Raising a lower bound one three-body moment at a time: one C–H σ bond and one C–N σ bond of nitrosomethane with its C–N bond stretched to 2.30 Å

Nitrosomethane (CH₃NO, SMILES CN=O), with its C–N bond stretched from 1.44 to 2.30 Å. Bond lengths in Å: C–H6 1.09. We keep 4 electrons in 4 localized RHF/6-31G* orbitals, and freeze the other 20. Filled in the mean field: 1 = σ(C–H6), 2 = σ(C–N). Empty: 3 = σ*(C–N), 4 = σ*(C–H6).

Let a_p and b_p remove an up and a down electron from orbital p, and E_pq = a_p†a_q + b_p†b_q. Then H = Σ h_pq E_pq + ½ Σ (pq|rs) (E_pq E_rs − δ_qr E_ps) is defined by these rounded integrals, with h_pq = h_qp and (pq|rs) = (qp|rs) = (rs|pq). Any others are set to zero. That can drop small repulsion integrals, apart from their mean field, which we add to h. With that and the rounding, this H is only a model of the active space. Energies are in millihartree.
h11 = −2016, h22 = −1572, h33 = −1360, h44 = −1121, h12 = −45, h13 = −33, h14 = −109, h23 = −160, h24 = −32, h34 = −44
(11|11) = 697, (11|22) = 318, (11|33) = 363, (11|44) = 636, (22|22) = 498, (22|33) = 468, (22|44) = 312, (33|33) = 482, (33|44) = 359, (44|44) = 634
(12|12) = 15, (13|13) = 22, (14|14) = 154, (23|23) = 170, (24|24) = 12, (34|34) = 19
(11|12) = −9, (11|13) = −4, (11|14) = 5, (11|23) = 118, (11|24) = 27, (11|34) = −2, (22|12) = 21, (22|13) = 20, (22|14) = 55, (22|23) = −59, (22|24) = −6, (22|34) = 11, (33|12) = 16, (33|13) = 15, (33|14) = 77, (33|23) = −15, (33|24) = −6, (33|34) = 4, (44|12) = −10, (44|13) = −5, (44|14) = −16, (44|23) = 116, (44|24) = 23, (44|34) = −6
(12|13) = 18, (12|14) = 15, (12|23) = 4, (12|24) = 7, (12|34) = 12, (13|14) = 7, (13|23) = 2, (13|24) = 10, (13|34) = 17, (14|23) = 39, (14|24) = −11, (14|34) = −7, (23|24) = 10, (23|34) = −11, (24|34) = 12

E₀ is the lowest energy of this finite-basis H for N↑ = 2 up and N↓ = 2 down electrons. Write u_p = a_p†a_p and d_p = b_p†b_p for the occupations. ⟨H⟩ is linear in the moments, the expectation values of normal-ordered products, which make up the reduced density matrices (RDMs). As H is real, we can take the state to be real, so that a product and its adjoint have the same moment. We also average every state over exchanging up and down, so that ⟨d1⟩ = ⟨u1⟩ and so on. Minimizing ⟨H⟩ over all values of the moments that meet a chosen set of necessary conditions is a semidefinite program, and gives a lower bound (the variational 2-RDM method, or bootstrap).

The N-representability conditions that we impose are:
- Sum rules: ⟨(N↑ − 2)X⟩ = ⟨(N↓ − 2)X⟩ = 0, where X is 1, a_p†a_q or b_p†b_q.
- Products of occupations have the moments of some probability distribution over determinants. Any other moment has the box bounds ±0.5.
- The square O†O has ⟨O†O⟩ ≥ 0 for every real combination O of the operators in a chosen basis, so that their moment matrix ⟨A†B⟩ is positive semidefinite. It has a block for each way of changing N↑ and N↓, up to exchanging them: a†a (with b†b and 1), a†b, aa, ba, a†a†, a†b†, a and a†. Complete blocks give the P (pair), Q (hole pair) and G (particle–hole) conditions.

This H is small enough to diagonalize, so we do that first. To make a trial state, we take the main kets of the exact lowest state, and optimize and round their amplitudes. This trial state, which we don't normalize, gives an upper bound. In its kets, pq creates the singlet pair a_p†b_q† + a_q†b_p†, and pp creates a_p†b_p†.
ψ = 100|11 22⟩ − 28|11 33⟩ − 9|22 44⟩ + 3|11 23⟩ + 3|33 44⟩ − 2|11 34⟩ + 2|12 34⟩ − |14 23⟩
Its energy is U ≈ −4802.514, and its correlation energy, counted from its first ket, is 64. The orbitals hold 1.98, 1.85, 0.15 and 0.02 electrons. By the gap we mean U minus the lower bound, and by a gain or loss a rise or fall of the lower bound.

Let T be a product that moves one or two electrons, and let Π project on a pattern of occupations of some spin orbitals that T leaves alone, its spectators. The Cauchy–Schwarz inequality gives |⟨ΠT⟩| ≤ √(⟨ΠT†T⟩⟨ΠTT†⟩), which is the condition from a 2×2 moment matrix. For T = a1†a2, say, T†T = u2(1 − u1) and TT† = u1(1 − u2). So the right side has the probabilities of the determinants that ΠT acts on and leads to, and our distribution gives both. With one spectator for a T that moves two electrons, or two for a T that moves one, the left sides for all the patterns share a single new three-body moment z: the average of T times the spectators' occupations. Each confines z to an interval, and if the intervals don't meet, the minimizer is ruled out.

We start with these operators in the basis:
Complete blocks: a†a†, a†b†
We also impose all these inequalities whose left sides have only one- and two-body moments: those with no spectator, and with one for a T that moves one electron, leaving out any whose ΠT vanishes on every determinant. The bound is then −4847.2.

At each step we add one three-body moment with its inequalities. A candidate's conflict is the highest lower end of its intervals minus the lowest upper end, which is never positive in a true state. We work it out for every new moment whose patterns can all occur. Where it is positive, we shortlist the moments with the largest conflicts, the best by a cheap score that uses ψ, and a few at random. We try each candidate by solving again, and keep the best. Those that we show or work through are picked afterwards: the winner, and a random sample of the others. Choices are made before rounding, and ties or very near ties are broken arbitrarily. Gains, losses and computed bounds follow from the rounded gaps, so a very small gain or loss shows as zero. Moments, matrix entries, weights and other diagnostics are each rounded from unrounded values, so they can disagree in the last digits, or show as zero when small. Numbers are computed in floating point unless they are called proved. Proved bounds are rounded outwards, and the windows between them come from the printed numbers, as do percentages. By the minimizer we mean the optimal moments, taken near their analytic centre if they aren't unique.

Step 1. The gap is 44.7. We try 15 candidates, and show 9.
The off-diagonal moments that lower the minimizer's energy most, relative to ψ, are ⟨a1†b1†b4a4⟩ = −0.18 (−0.09 in ψ; coefficient 308 in ⟨H⟩, counting every term with this moment), ⟨a2†a3⟩ = 0.050 (0.020 in ψ; coefficient −640 in ⟨H⟩), ⟨a1†b2†b3a4⟩ = −0.14 (−0.03 in ψ; coefficient 156 in ⟨H⟩) and ⟨a1†a2†a4a3⟩ = 0.16 (0.01 in ψ; coefficient −116 in ⟨H⟩).
The minimizer's likeliest determinants, leaving out mirror images, have these probabilities (and in ψ): u1u2d1d2 0.89 (0.92), u1u3d1d3 0.056 (0.072), u3u4d3d4 0.026 (0.0008), u2u4d2d4 0.0080 (0.0074), u1u2d1d3 0.0024 (0.0008), u1u2d3d4 0.0019 (0.0001), u1u2d1d4 0.0015 (0.0000).
Take T = a1†a2†a4a3 and z = ⟨d1T⟩. The minimizer has ⟨T⟩ = 0.161 (0.01 in ψ; coefficient −116 in ⟨H⟩).
For d1 = 1, |z| ≤ √(0.00270 × 0.90) = 0.049.
For d1 = 0, |⟨T⟩ − z| ≤ √(0.026 × 0.0021) = 0.007, so 0.154 ≤ z ≤ 0.168.
The conflict is 0.105, and adding z gains 7.1.
Other candidates:
T | spectators | conflict | gain
a1†a2†a4a3 | d2 | 0.10 | 5.6
a1†a2†a4a3 | d3 | 0.10 | 5.7
a1†a2†a4a3 | d4 | 0.10 | 7.0
a1†b1†b4a4 | u2 | 0.054 | 5.5
a1†b2†b3a4 | d1 | 0.11 | 4.3
a1†b2†b3a4 | d4 | 0.11 | 4.3
a2†b2†b3a3 | u1 | 0.034 | 4.5
a2†b3†b4a3 | d1 | 0.00048 | 0.0
We keep T = a1†a2†a4a3 with spectator d1.

Step 2. The gap is 37.6. We try 17 candidates, and show 9.
(a) Take T = a2†a3 and z = ⟨d1d4T⟩. The minimizer has ⟨T⟩ = 0.050 (0.020 in ψ; coefficient −640 in ⟨H⟩), ⟨d1T⟩ = 0.043 (0.020 in ψ; coefficient 472 in ⟨H⟩) and ⟨d4T⟩ = −0.019 (0.000 in ψ; coefficient 464 in ⟨H⟩).
For d1 = 1 and d4 = 1, |z| ≤ √(0.00071 × 0.0010) = 0.001.
For d1 = 1 and d4 = 0, |⟨d1T⟩ − z| ≤ √(0.0721 × 0.886) = 0.253, so −0.210 ≤ z ≤ 0.296.
For d1 = 0 and d4 = 1, |⟨d4T⟩ − z| ≤ √(0.022 × 0.0150) = 0.018, so −0.037 ≤ z ≤ −0.001.
For d1 = 0 and d4 = 0, |⟨T⟩ − ⟨d1T⟩ − ⟨d4T⟩ + z| ≤ √(0 × 0.00035) = 0.000, so −0.026 ≤ z ≤ −0.026.
The conflict is 0.025, and adding z gains 7.9.
(b) Take T = a1†b2†b3a4 and z = ⟨d4T⟩. The minimizer has ⟨T⟩ = −0.121 (−0.03 in ψ; coefficient 156 in ⟨H⟩).
For d4 = 1, |z| ≤ √(0.015 × 0.000092) = 0.001.
For d4 = 0, |⟨T⟩ − z| ≤ √(0.00684 × 0.89) = 0.078, so −0.199 ≤ z ≤ −0.043.
The conflict is 0.042, and adding z gains 0.9.
Other candidates:
T | spectators | conflict | gain
a2†a3 | u4, d4 | 0.023 | 2.3
a2†a3 | d2, d3 | 0.025 | 7.9
a1†a2†a4a3 | d3 | 0.033 | 0.5
a3†a4 | u1, d4 | 0.0021 | 0.1
a1†b1†b4a4 | u3 | 0.027 | 1.4
a1†b2†b3a2 | d1 | 0.00087 | 0.0
a1†b2†b3a4 | u3 | 0.093 | 2.3
We keep T = a2†a3 with spectators d1 and d4.

Step 3. The gap is 29.66. We try 15 candidates, and show 7.
Off the diagonal, the energy is lowered most by ⟨a1†b2†b3a4⟩ = −0.13 (−0.03 in ψ; coefficient 156 in ⟨H⟩), ⟨a1†b1†b4a4⟩ = −0.14 (−0.09 in ψ; coefficient 308 in ⟨H⟩), ⟨a1†a2†a4a3⟩ = 0.09 (0.01 in ψ; coefficient −116 in ⟨H⟩) and ⟨u3a1†a4⟩ = −0.031 (0.000 in ψ; coefficient 240 in ⟨H⟩).
Take T = a1†b2†b3a4 and z = ⟨u2T⟩. The minimizer has ⟨T⟩ = −0.129 (−0.03 in ψ; coefficient 156 in ⟨H⟩).
For u2 = 1, |z| ≤ √(0.00024 × 0.90) = 0.015.
For u2 = 0, |⟨T⟩ − z| ≤ √(0.020 × 0.0014) = 0.005, so −0.134 ≤ z ≤ −0.124.
The conflict is 0.109, and adding z gains 4.00.
Other candidates:
T | spectators | conflict | gain
a1†a2 | u4, d2 | 0.0010 | 0.01
a1†b1†b4a4 | u2 | 0.036 | 1.96
a1†b1†b4a4 | u3 | 0.036 | 1.96
a1†b2†b3a4 | u3 | 0.11 | 4.00
a1†b2†b3a4 | d1 | 0.054 | 2.34
a1†b3†b4a4 | u2 | 0.012 | 0.11
We keep T = a1†b2†b3a4 with spectator u2.

Step 4. The gap is 25.66. We try 17 candidates, and show 11.
The minimizer's likeliest determinants, leaving out mirror images, have these probabilities (and in ψ): u1u2d1d2 0.88 (0.92), u1u3d1d3 0.075 (0.072), u2u4d3d4 0.0075 (0.0000), u1u3d3d4 0.0041 (0.0000), u1u2d1d3 0.0035 (0.0008), u2u4d2d4 0.0033 (0.0074), u1u2d1d4 0.0013 (0.0000).
(a) Take T = a1†a4 and z = ⟨d1d4T⟩. The minimizer has ⟨T⟩ = 0.0153 (−0.001 in ψ; coefficient −436 in ⟨H⟩), ⟨d1T⟩ = 0.0157 (−0.001 in ψ; coefficient 20 in ⟨H⟩) and ⟨d4T⟩ = 0.0121 (0.000 in ψ; coefficient −64 in ⟨H⟩).
For d1 = 1 and d4 = 1, |z| ≤ √(0 × 0.0022) = 0.0000.
For d1 = 1 and d4 = 0, |⟨d1T⟩ − z| ≤ √(0.005630 × 0.965) = 0.0737, so −0.0580 ≤ z ≤ 0.0894.
For d1 = 0 and d4 = 1, |⟨d4T⟩ − z| ≤ √(0.0187 × 0.00563) = 0.0103, so 0.0018 ≤ z ≤ 0.0224.
For d1 = 0 and d4 = 0, |⟨T⟩ − ⟨d1T⟩ − ⟨d4T⟩ + z| ≤ √(0.00022 × 0) = 0.0000, so 0.0125 ≤ z ≤ 0.0125.
The conflict is 0.0125, and adding z gains 2.92.
(b) Take T = a2†b2†b4a4 and z = ⟨u3T⟩. The minimizer has ⟨T⟩ = −0.021 (0.000 in ψ; coefficient 24 in ⟨H⟩).
For u3 = 1, |z| ≤ √(0.00050 × 0) = 0.000.
For u3 = 0, |⟨T⟩ − z| ≤ √(0 × 0.88) = 0.000, so −0.021 ≤ z ≤ −0.021.
The conflict is 0.021, and adding z gains 0.13.
Other candidates:
T | spectators | conflict | gain
a1†a4 | u2, d1 | 0.019 | 0.12
a1†a4 | u2, d4 | 0.013 | 0.49
a1†a4 | u3, d4 | 0.013 | 0.49
a2†a4 | d2, d3 | 0.0043 | 0.19
a1†b2†b3a4 | d1 | 0.023 | 0.41
a1†b2†b3a4 | d4 | 0.023 | 0.41
a1†b2†b4a4 | d1 | 0.041 | 0.46
a2†b2†b4a4 | u1 | 0.021 | 0.13
a2†b4†b2a4 | u3 | 0.00034 | 0.00
We keep T = a1†a4 with spectators d1 and d4.

Step 5. The gap is 22.74. We try 15 candidates, and show 8.
Off the diagonal, the energy is lowered most by ⟨a1†b1†b4a4⟩ = −0.13 (−0.09 in ψ; coefficient 308 in ⟨H⟩), ⟨a1†b2†b3a4⟩ = −0.08 (−0.03 in ψ; coefficient 156 in ⟨H⟩), ⟨a2†a3⟩ = 0.031 (0.020 in ψ; coefficient −640 in ⟨H⟩) and ⟨u3a1†a4⟩ = −0.026 (0.000 in ψ; coefficient 240 in ⟨H⟩).
(a) Take T = a1†a3†a4a2 and z = ⟨d1T⟩. The minimizer has ⟨T⟩ = 0.028 (−0.01 in ψ; coefficient −108 in ⟨H⟩).
For d1 = 1, |z| ≤ √(0.000050 × 0.082) = 0.002.
For d1 = 0, |⟨T⟩ − z| ≤ √(0.0093 × 0.0032) = 0.005, so 0.023 ≤ z ≤ 0.033.
The conflict is 0.021, and adding z gains 1.41.
(b) Take T = a1†b2†b1a3 and z = ⟨u4T⟩. The minimizer has ⟨T⟩ = 0.00163 (0.0000 in ψ; coefficient 72 in ⟨H⟩).
For u4 = 1, |z| ≤ √(0.0034 × 0) = 0.00000.
For u4 = 0, |⟨T⟩ − z| ≤ √(0.000000000021 × 0.00077) = 0.00000, so 0.00163 ≤ z ≤ 0.00163.
The conflict is 0.00163, and adding z gains 0.10.
Other candidates:
T | spectators | conflict | gain
a1†a4 | u2, d4 | 0.0095 | 0.30
a1†a3†a4a2 | d4 | 0.019 | 1.33
a1†b1†b4a4 | u2 | 0.012 | 1.23
a1†b2†b3a4 | d4 | 0.030 | 0.71
a1†b3†b2a4 | d1 | 0.018 | 1.08
a2†b4†b3a3 | d1 | 0.0058 | 0.13
We keep T = a1†a3†a4a2 with spectator d1.

Step 6. The gap is 21.33. We try 15 candidates, and show 10.
(a) Take T = a1†b1†b4a4 and z = ⟨u2T⟩. The minimizer has ⟨T⟩ = −0.1198 (−0.090 in ψ; coefficient 308 in ⟨H⟩).
For u2 = 1, |z| ≤ √(0.008158 × 0.892) = 0.0853.
For u2 = 0, |⟨T⟩ − z| ≤ √(0.00666 × 0.0777) = 0.0227, so −0.1425 ≤ z ≤ −0.0971.
The conflict is 0.0118, and adding z gains 1.25.
(b) Take T = a1†b3†b4a4 and z = ⟨d2T⟩. The minimizer has ⟨T⟩ = 0.0256 (0.000 in ψ; coefficient −28 in ⟨H⟩).
For d2 = 1, |z| ≤ √(0.0082 × 0.00087) = 0.0027.
For d2 = 0, |⟨T⟩ − z| ≤ √(0.000409 × 0.078) = 0.0056, so 0.0200 ≤ z ≤ 0.0312.
The conflict is 0.0173, and adding z gains 0.11.
Other candidates:
T | spectators | conflict | gain
a1†a2 | u4, d3 | 0.00034 | 0.01
a1†a4 | u2, d4 | 0.0086 | 0.27
a1†a4 | u3, d4 | 0.0086 | 0.27
a1†b1†b4a4 | u3 | 0.012 | 1.25
a1†b2†b3a4 | d1 | 0.020 | 0.44
a1†b3†b2a4 | d1 | 0.018 | 0.97
a1†b3†b2a4 | d4 | 0.018 | 0.97
a1†b3†b4a4 | d1 | 0.017 | 0.11
We keep T = a1†b1†b4a4 with spectator u2.

Step 7. The gap is 20.08. We try 14 candidates, and show 10.
Off the diagonal, the energy is lowered most by ⟨a1†b2†b3a4⟩ = −0.08 (−0.03 in ψ; coefficient 156 in ⟨H⟩), ⟨a2†a3⟩ = 0.032 (0.020 in ψ; coefficient −640 in ⟨H⟩), ⟨a1†b1†b4a4⟩ = −0.113 (−0.090 in ψ; coefficient 308 in ⟨H⟩) and ⟨a2†b2†b3a3⟩ = −0.277 (−0.259 in ψ; coefficient 340 in ⟨H⟩).
The minimizer's likeliest determinants, leaving out mirror images, have these probabilities (and in ψ): u1u2d1d2 0.88 (0.92), u1u3d1d3 0.079 (0.072), u2u4d2d4 0.0066 (0.0074), u2u4d3d4 0.0037 (0.0000), u1u3d3d4 0.0033 (0.0000), u1u2d1d3 0.0028 (0.0008), u1u3d2d4 0.0022 (0.0008).
(a) Take T = a2†b3†b4a4 and z = ⟨u3T⟩. The minimizer has ⟨T⟩ = −0.0038 (0.000 in ψ; coefficient 48 in ⟨H⟩).
For u3 = 1, |z| ≤ √(0.0042 × 0.000040) = 0.0004.
For u3 = 0, |⟨T⟩ − z| ≤ √(0 × 0.0035) = 0.0000, so −0.0038 ≤ z ≤ −0.0038.
The conflict is 0.0034, and adding z gains 0.13.
(b) Take T = a3†b3†b4a4 and z = ⟨u1T⟩. The minimizer has ⟨T⟩ = −0.023 (0.000 in ψ; coefficient 38 in ⟨H⟩).
For u1 = 1, |z| ≤ √(0 × 0.079) = 0.000.
For u1 = 0, |⟨T⟩ − z| ≤ √(0.0066 × 0.000040) = 0.001, so −0.024 ≤ z ≤ −0.022.
The conflict is 0.022, and adding z gains 0.54.
Other candidates:
T | spectators | conflict | gain
a1†b2†b4a4 | d1 | 0.015 | 0.07
a1†b2†b4a4 | d3 | 0.015 | 0.07
a1†b3†b2a4 | d1 | 0.021 | 1.29
a1†b3†b2a4 | d4 | 0.021 | 1.29
a1†b3†b4a4 | d1 | 0.020 | 0.13
a2†b4†b3a3 | u4 | 0.012 | 0.32
a2†b4†b3a3 | d1 | 0.016 | 0.43
a2†b4†b3a3 | d2 | 0.016 | 0.43
We keep T = a1†b3†b2a4 with spectator d1.

Step 8. The gap is 18.79. We try 15 candidates, and show 9.
(a) Take T = a2†b4†b3a3 and z = ⟨u1T⟩. The minimizer has ⟨T⟩ = 0.0221 (0.000 in ψ; coefficient −44 in ⟨H⟩).
For u1 = 1, |z| ≤ √(0.077 × 0.000732) = 0.0075.
For u1 = 0, |⟨T⟩ − z| ≤ √(0.00330 × 0.0053) = 0.0042, so 0.0179 ≤ z ≤ 0.0263.
The conflict is 0.0104, and adding z gains 0.29.
(b) Take T = a2†b4†b3a3 and z = ⟨d1T⟩. The minimizer has ⟨T⟩ = 0.0221 (0.000 in ψ; coefficient −44 in ⟨H⟩).
For d1 = 1, |z| ≤ √(0.080 × 0.000732) = 0.0077.
For d1 = 0, |⟨T⟩ − z| ≤ √(0.00020 × 0.0053) = 0.0010, so 0.0211 ≤ z ≤ 0.0231.
The conflict is 0.0134, and adding z gains 0.38.
Other candidates:
T | spectators | conflict | gain
a1†b1†b3a3 | u2 | 0.012 | 0.11
a1†b1†b3a3 | u4 | 0.012 | 0.11
a1†b2†b4a4 | d1 | 0.019 | 0.15
a1†b3†b4a4 | d1 | 0.021 | 0.29
a2†b3†b2a4 | d1 | 0.00022 | 0.01
a3†b3†b4a4 | u1 | 0.019 | 0.48
a3†b3†b4a4 | u2 | 0.019 | 0.48
We keep T = a3†b3†b4a4 with spectator u1.

Step 9. The gap is 18.31. We try 15 candidates, and show 6.
Off the diagonal, the energy is lowered most by ⟨a1†b2†b3a4⟩ = −0.08 (−0.03 in ψ; coefficient 156 in ⟨H⟩), ⟨a2†a3⟩ = 0.031 (0.020 in ψ; coefficient −640 in ⟨H⟩), ⟨a1†a2†a4a3⟩ = 0.07 (0.01 in ψ; coefficient −116 in ⟨H⟩) and ⟨a1†b1†b4a4⟩ = −0.107 (−0.090 in ψ; coefficient 308 in ⟨H⟩).
(a) Take T = a1†b1†b3a3 and z = ⟨u4T⟩. The minimizer has ⟨T⟩ = −0.0216 (0.000 in ψ; coefficient 44 in ⟨H⟩).
For u4 = 1, |z| ≤ √(0.00048 × 0.00070) = 0.0006.
For u4 = 0, |⟨T⟩ − z| ≤ √(0.0000430 × 0.89) = 0.0062, so −0.0278 ≤ z ≤ −0.0154.
The conflict is 0.0148, and adding z gains 0.13.
(b) Take T = a2†b4†b3a3 and z = ⟨d1T⟩. The minimizer has ⟨T⟩ = 0.0211 (0.000 in ψ; coefficient −44 in ⟨H⟩).
For d1 = 1, |z| ≤ √(0.080 × 0.000788) = 0.0079.
For d1 = 0, |⟨T⟩ − z| ≤ √(0.00023 × 0.0048) = 0.0011, so 0.0200 ≤ z ≤ 0.0222.
The conflict is 0.0121, and adding z gains 0.35.
Other candidates:
T | spectators | conflict | gain
a2†a4 | u1, d3 | 0.0023 | 0.15
a1†b1†b3a3 | u2 | 0.015 | 0.13
a1†b2†b3a4 | d4 | 0.0068 | 0.04
a1†b2†b4a4 | d3 | 0.018 | 0.14
We keep T = a2†b4†b3a3 with spectator d1.

Step 10. The gap is 17.96. We try 15 candidates, and show 7.
The minimizer's likeliest determinants, leaving out mirror images, have these probabilities (and in ψ): u1u2d1d2 0.89 (0.92), u1u3d1d3 0.078 (0.072), u2u4d3d4 0.0043 (0.0000), u2u4d2d4 0.0041 (0.0074), u1u3d3d4 0.0029 (0.0000), u1u2d1d3 0.0023 (0.0008), u1u3d2d4 0.0018 (0.0008).
Take T = a1†b3†b4a4 and z = ⟨d1T⟩. The minimizer has ⟨T⟩ = 0.0265 (0.000 in ψ; coefficient −28 in ⟨H⟩).
For d1 = 1, |z| ≤ √(0.000359 × 0.080) = 0.0054.
For d1 = 0, |⟨T⟩ − z| ≤ √(0.0084 × 0.00044) = 0.0019, so 0.0246 ≤ z ≤ 0.0284.
The conflict is 0.0192, and adding z gains 0.26.
Other candidates:
T | spectators | conflict | gain
a1†b1†b3a3 | u4 | 0.014 | 0.13
a1†b2†b4a4 | d1 | 0.016 | 0.12
a1†b2†b4a4 | d3 | 0.016 | 0.12
a2†b2†b4a4 | u1 | 0.013 | 0.06
a1†b3†b4a4 | d2 | 0.019 | 0.26
a1†b4†b2a3 | u4 | 0.00082 | 0.01
We keep T = a1†b3†b4a4 with spectator d1.

Step 11. The gap is 17.70. We try 15 candidates, and show 7.
Off the diagonal, the energy is lowered most by ⟨a1†b2†b3a4⟩ = −0.08 (−0.03 in ψ; coefficient 156 in ⟨H⟩), ⟨a1†a2†a4a3⟩ = 0.07 (0.01 in ψ; coefficient −116 in ⟨H⟩), ⟨a2†a3⟩ = 0.030 (0.020 in ψ; coefficient −640 in ⟨H⟩) and ⟨a2†b2†b3a3⟩ = −0.274 (−0.259 in ψ; coefficient 340 in ⟨H⟩).
(a) Take T = a3†a4 and z = ⟨u1d2T⟩. The minimizer has ⟨T⟩ = 0.0147 (0.005 in ψ; coefficient −176 in ⟨H⟩), ⟨u1T⟩ = 0.0128 (0.005 in ψ; coefficient −36 in ⟨H⟩) and ⟨d2T⟩ = 0.0041 (0.000 in ψ; coefficient 44 in ⟨H⟩).
For u1 = 1 and d2 = 1, |z| ≤ √(0.00121 × 0.0043) = 0.0023.
For u1 = 1 and d2 = 0, |⟨u1T⟩ − z| ≤ √(0.000740 × 0.081) = 0.0077, so 0.0051 ≤ z ≤ 0.0205.
For u1 = 0 and d2 = 1, |⟨d2T⟩ − z| ≤ √(0.0040 × 0.00024) = 0.0010, so 0.0031 ≤ z ≤ 0.0051.
For u1 = 0 and d2 = 0, |⟨T⟩ − ⟨u1T⟩ − ⟨d2T⟩ + z| ≤ √(0.0062 × 0.00032) = 0.0014, so 0.0008 ≤ z ≤ 0.0036.
The conflict is 0.0028, and adding z gains 0.22.
(b) Take T = a1†b2†b3a4 and z = ⟨d1T⟩. The minimizer has ⟨T⟩ = −0.0773 (−0.03 in ψ; coefficient 156 in ⟨H⟩).
For d1 = 1, |z| ≤ √(0.004762 × 0.889) = 0.0651.
For d1 = 0, |⟨T⟩ − z| ≤ √(0.0047 × 0.00180) = 0.0029, so −0.0802 ≤ z ≤ −0.0744.
The conflict is 0.0093, and adding z gains 0.09.
Other candidates:
T | spectators | conflict | gain
a1†a2 | u3, d4 | 0.0044 | 0.15
a1†b1†b3a3 | u2 | 0.013 | 0.12
a1†b1†b3a3 | u4 | 0.013 | 0.12
a1†b2†b4a4 | d1 | 0.015 | 0.10
a1†b2†b4a4 | d3 | 0.015 | 0.10
We keep T = a3†a4 with spectators u1 and d2.

Step 12. The gap is 17.48. We try 15 candidates, and show 10.
(a) Take T = a1†b3†b4a2 and z = ⟨u3T⟩. The minimizer has ⟨T⟩ = −0.0138 (−0.007 in ψ; coefficient 48 in ⟨H⟩).
For u3 = 1, |z| ≤ √(0 × 0.078) = 0.0000.
For u3 = 0, |⟨T⟩ − z| ≤ √(0.0041 × 0.00051) = 0.0014, so −0.0152 ≤ z ≤ −0.0124.
The conflict is 0.0124, and adding z gains 0.28.
(b) Take T = a1†b4†b2a4 and z = ⟨u2T⟩. The minimizer has ⟨T⟩ = 0.00305 (0.0002 in ψ; coefficient −44 in ⟨H⟩).
For u2 = 1, |z| ≤ √(0 × 0.0022) = 0.00000.
For u2 = 0, |⟨T⟩ − z| ≤ √(0.001683 × 0.00328) = 0.00235, so 0.00070 ≤ z ≤ 0.00540.
The conflict is 0.00070, and adding z gains 0.02.
Other candidates:
T | spectators | conflict | gain
a1†b1†b3a3 | u2 | 0.014 | 0.13
a1†b1†b3a3 | u4 | 0.014 | 0.13
a1†b2†b3a4 | d4 | 0.010 | 0.10
a1†b2†b4a4 | d1 | 0.015 | 0.11
a1†b2†b4a4 | d3 | 0.015 | 0.11
a2†b2†b4a4 | u1 | 0.013 | 0.06
a1†b3†b4a2 | d1 | 0.011 | 0.26
a2†b3†b4a3 | d2 | 0.0024 | 0.09
We keep T = a1†b3†b4a2 with spectator u3.

Step 13. The gap is 17.20. We try 15 candidates, and show 10.
Off the diagonal, the energy is lowered most by ⟨a1†b2†b3a4⟩ = −0.08 (−0.03 in ψ; coefficient 156 in ⟨H⟩), ⟨a1†a2†a4a3⟩ = 0.07 (0.01 in ψ; coefficient −116 in ⟨H⟩), ⟨a2†a3⟩ = 0.030 (0.020 in ψ; coefficient −640 in ⟨H⟩) and ⟨u3a1†a4⟩ = −0.021 (0.000 in ψ; coefficient 240 in ⟨H⟩).
The minimizer's likeliest determinants, leaving out mirror images, have these probabilities (and in ψ): u1u2d1d2 0.89 (0.92), u1u3d1d3 0.077 (0.072), u2u4d2d4 0.0042 (0.0074), u2u4d3d4 0.0040 (0.0000), u1u3d3d4 0.0027 (0.0000), u1u3d2d4 0.0020 (0.0008), u1u2d3d4 0.0019 (0.0001).
(a) Take T = a1†b1†b2a2 and z = ⟨u3T⟩. The minimizer has ⟨T⟩ = 0.0108 (0.000 in ψ; coefficient 30 in ⟨H⟩).
For u3 = 1, |z| ≤ √(0.000033 × 0.077) = 0.0016.
For u3 = 0, |⟨T⟩ − z| ≤ √(0.0042 × 0.00065) = 0.0017, so 0.0091 ≤ z ≤ 0.0125.
The conflict is 0.0075, and adding z gains 0.26.
(b) Take T = a1†b2†b3a4 and z = ⟨d4T⟩. The minimizer has ⟨T⟩ = −0.0765 (−0.03 in ψ; coefficient 156 in ⟨H⟩).
For d4 = 1, |z| ≤ √(0.0046 × 0.00196) = 0.0030.
For d4 = 0, |⟨T⟩ − z| ≤ √(0.004629 × 0.891) = 0.0642, so −0.1407 ≤ z ≤ −0.0123.
The conflict is 0.0093, and adding z gains 0.09.
Other candidates:
T | spectators | conflict | gain
a1†a2 | u3, d4 | 0.0041 | 0.15
a1†a2 | u4, d4 | 0.0041 | 0.15
a1†b1†b2a2 | u4 | 0.0076 | 0.26
a1†b1†b3a3 | u4 | 0.021 | 0.16
a1†b2†b4a4 | d1 | 0.019 | 0.17
a1†b2†b4a4 | d3 | 0.019 | 0.17
a2†b2†b4a4 | u1 | 0.015 | 0.08
a2†b2†b4a4 | u3 | 0.015 | 0.08
We keep T = a1†b1†b2a2 with spectator u3.

With 13 three-body moments, the bound is −4819.45 and the gap is 16.94. We stop here to keep the program small. This is what each of the earlier moments is now worth:
T | spectators | gain when added | loss if removed now
a1†a2†a4a3 | d1 | 7.1 | 2.45
a2†a3 | d1, d4 | 7.9 | 9.59
a1†b2†b3a4 | u2 | 4.00 | 2.34
a1†a4 | d1, d4 | 2.92 | 4.45
a1†a3†a4a2 | d1 | 1.41 | 1.13
a1†b1†b4a4 | u2 | 1.25 | 2.39
a1†b3†b2a4 | d1 | 1.29 | 1.54
a3†b3†b4a4 | u1 | 0.48 | 0.48
a2†b4†b3a3 | d1 | 0.35 | 0.53
a1†b3†b4a4 | d1 | 0.26 | 0.30
a3†a4 | u1, d2 | 0.22 | 0.28
a1†b3†b4a2 | u3 | 0.28 | 0.23
Adding all the 227 other such moments whose patterns can all occur would leave a gap of 14.97.
For comparison, complete P, Q and G conditions with our distribution over determinants but none of these inequalities would leave a gap of 2.302. Adding the T1 and T2 conditions as well, ⟨O†O + OO†⟩ ≥ 0 for every cubic O, would leave 0.950.

The sum-of-squares certificate for the conditions that we chose, rounded to rational numbers and verified in exact arithmetic, proves E₀ ≥ −4819.46.

With the trial state, we have proved −4819.46 ≤ E₀ ≤ −4802.51, a window of 16.95, or 26% of ψ's correlation energy. Our earlier diagonalization gave E₀ ≈ −4803.46, so the lower bound is off by 16.00 and the upper by 0.95.